Particular solutions in a convex pentagon

The vertices are A(0, 0), B(3, 0), C(7, 2), D(10, 8) and E(3, 8), anticlockwise. Enclose the lowest eigenvalues of the continuum −∇² with hard walls.

Bounds are rounded outwards (lower ones down, upper ones up), and the relative error ε is rounded up.

In polar coordinates about a corner, with θ = 0 on the next side and continuous across the polygon, write [ν] = J_ν(0.672r) sin νθ. If ν is a multiple of 180°/angle, this vanishes on both adjacent sides. The sum u of the terms below solves −∇²u = 0.672²u exactly, and is fitted to be small on the walls. Every fit starts from an accurate finite-element estimate of the level.

corner | angle | terms | r, θ at (5, 4.5) | value there
A | 69.44° | −1.41[2.592] + 2.22[5.184] | 6.727, 42.0° | −0.7405
B | 153.43° | −0.58[1.173] − 0.82[2.346] − 0.24[3.519] − 1.24[4.693] | 4.924, 39.5° | −0.5348
C | 143.13° | 2.37[1.258] − 0.04[2.515] + 1.03[3.773] − 1.02[5.030] | 3.202, 65.2° | 1.2360
D | 63.43° | 1.5[2.838] + 0.27[5.675] | 6.103, 35.0° | 0.6455
E | 110.56° | 0.75[1.628] + 0.62[3.256] + 0.66[4.884] | 4.031, 50.3° | 0.3967

side | u at its midpoint, corner by corner | proved bound on its size along the side
AB | 0.239 − 0.451 + 0.222 = 0.010 | 0.022
BC | −0.190 + 0.024 + 0.174 = 0.008 | 0.021
CD | 0.5913 − 0.4855 − 0.0944 = 0.0114 | 0.015
DE | −0.5305 + 0.2222 + 0.3031 = −0.0052 | 0.017
EA | −0.1472 + 0.1324 − 0.0045 = −0.0193 | 0.020

On the disc of radius 2.9 about (5, 4.5), the angular mean of u is 1.0029 J₀(0.672r), whose square integrates to 1.0029²π×2.9²(J₀² + J₁²), with J₀ = 0.2535 and J₁ = 0.5795 at the rim. So ‖u‖ ≥ 3.26. Then ε = (wall maximum)√area/‖u‖ ≤ 0.022√49/3.26 ≤ 0.048, and Moler–Payne puts a level between 0.672²/(1 ± ε), in [0.430, 0.475]. It is λ₁, since finite elements prove λ₂ ≥ 0.887. Longer sums, with the wavenumber refitted, give:

terms | relative error ε | lower | upper | time
16 | 0.054 | 0.428 | 0.477 | 0.1 s
24 | 0.0014 | 0.4513 | 0.4527 | 0.1 s
32 | 0.00031 | 0.45183 | 0.45212 | 0.2 s
40 | 1.3×10⁻⁵ | 0.451966 | 0.451979 | 0.3 s
48 | 3.5×10⁻⁶ | 0.4519711 | 0.4519744 | 0.2 s

With one corner left out and all 32 terms placed at the others, ε is 0.029 without C (ν = 1.258), 0.011 without B (ν = 1.173), 0.0076 without E (ν = 1.628), 0.00035 without D (ν = 2.838) and 0.00024 without A (ν = 2.592).

Higher levels are enclosed in the same way, and numbered by finite-element bounds on their neighbours.

level | the one before ≤ | the next ≥ | ε, 48 terms | enclosure
2 | 0.452 | 1.31 | 4.0×10⁻⁶ | 0.8959665 to 0.8959738
3 | 0.896 | 1.42 | 2.2×10⁻⁶ | 1.3361957 to 1.3362017
4 | 1.34 | 1.98 | 7.8×10⁻⁶ | 1.446527 to 1.446550